The head of the 1 ← 0 band of ¹³⁷Ba¹²⁷I

For the ²Σ⁺ state of ¹³⁷Ba¹²⁷I, with electron spin ignored, let ρ = r/(3.142 Å) > 0 be the scaled bond length and z = 1 − 1/ρ. At rotational quantum number J, in cm⁻¹,

H_J = 0.02593(−d²/dρ² + J(J + 1)/ρ²) + V, V = 207800z² − 295000z³ − 306000z⁴ + 256000z⁵ + 21000000z⁶.

The constant B = 0.02593 belongs to the reduced mass 65.858 u. V was fitted to CCSD(T)/def2-TZVPP energies from 2.86 to 3.50 Å (rms error 0.6 cm⁻¹ about its unrounded minimum) and made to keep a single well outside that range; the rounded numbers define H_J.

Its eigenvalues are E(v, J), v = 0, 1, …. The R branch has lines R(J) = E(1, J + 1) − E(0, J). Find a J at which they stop rising and turn back, and prove it. All claims are about this model, not about experiment.

Bounds, including derived ones, are rounded outwards (lower ones down, upper ones up). Widths come from the rounded bounds, not all of which are printed.

An uncertified grid solution has rotational constants B₀ = 0.02589671 and B₁ = 0.02582999. With m = J + 1 the lines are then near 146.13 + 0.0517267m − 6.672×10⁻⁵ m², highest at J ≈ 386.6. The centrifugal term −4Dm³, with D = 0.02593²/207800 = 3.24×10⁻⁹, moves this to 350.6, and the grid's own lines peak at J = 338. A proof needs opposite signs for

R(338) − R(337) = E(1, 339) − E(1, 338) − E(0, 338) + E(0, 337),
R(339) − R(338) = E(1, 340) − E(1, 339) − E(0, 339) + E(0, 338).

Upper bounds alone decide neither. Sharp lower bounds up to v = 1 need a rough one on v = 2. Sturm's theorem gives V ≥ 162000(z + 0.0028)² − 7 on z < 1. This Kratzer potential has the exact levels 162000·1.0028²·(1 − g/n²) − 7, with g = 162000/0.02593 = 6247589.66 and n = v + ½ + √(g + (J + ½)²). Hence E(2, 337) ≥ 3226.6 (n = 2524.700609), E(2, 338) ≥ 3243.6 (n = 2524.834616), E(2, 339) ≥ 3260.6 (n = 2524.969012) and E(2, 340) ≥ 3277.6 (n = 2525.103797).

At J = 339, the 2 functions ρ^(2754.6 + k) exp(−2710ρ), k = 0, 1, have Ritz values θ = 3014.814, 3153.109, rounded up. The residuals (H − θᵢ)φᵢ of the Ritz vectors have the Gram matrix

G ≈ [3.129, −0.3391; −0.3391, 12.22].

The distances to 3260.6 are d = 245.8, 107.5. Lehmann's lower bounds are the eigenvalues of the matrix form of Temple's formula,

θᵢδᵢⱼ − Gᵢⱼ/√(dᵢdⱼ) ≈ [3014.801, 0.002; 0.002, 3152.995],

namely E(0, 339) ≥ 3014.800 and E(1, 339) ≥ 3152.995.

The table's first two rows take their upper bounds from ρ^2754.6 to ρ^2755.6, times exp(−2710ρ), and each later row adds one power at either end. Widths of enclosures are relative to 2B = 0.05186, the spacing of lines near the band's origin. Bounds that are not printed are kept to 7 decimals. Lehmann's times leave out optimizing the Kratzer potential and the exponents.

lower bounds | width of E(0, 339) | width of E(1, 339) | R(338) − R(337) | R(339) − R(338) | time
Kratzer | 14300% | 36700% | [−27, 27] | [−27, 27] | 200 ms
Lehmann, 2 functions | 27% | 220% | [−0.14, 0.13] | [−0.13, 0.13] | 30 ms
Lehmann, 4 functions | 0.073% | 218% | [−0.12, 0.12] | [−0.12, 0.12] | 30 ms
Lehmann, 6 functions | 0.0075% | 0.12% | [−0.00001, 0.00013] | [−0.00019, −0.00005] | 30 ms
Lehmann, 8 functions | 0.00019% | 0.0015% | [0.0000589, 0.0000606] | [−0.0001187, −0.0001168] | 30 ms
Lehmann, 10 functions | 0.00019% | 0.00019% | [0.0000596, 0.0000600] | [−0.0001179, −0.0001175] | 40 ms

Both signs are first decided with 8 functions. The last row gives

J | E(0, J) | E(1, J + 1) | R(J)
337 | [2980.7582746, 2980.7582747] | [3136.0789201, 3136.0789202] | [155.3206454, 155.3206456]
338 | [2997.7585626, 2997.7585627] | [3153.0792679, 3153.0792680] | [155.3207052, 155.3207054]
339 | [3014.8061066, 3014.8061067] | [3170.1266942, 3170.1266943] | [155.3205875, 155.3205877]

So the R branch of ¹³⁷Ba¹²⁷I turns back at J = 338, about 9.19 cm⁻¹ above the band's origin. The rigid estimate 386.6 is 49 lines too late, and the corrected one, 350.6, is 13 lines too late.

Gaps and ratios use the printed bounds unless stated. Intermediate decimals and uncertified values are each rounded from full precision, but the formula for the lines and both estimates of J use the printed constants.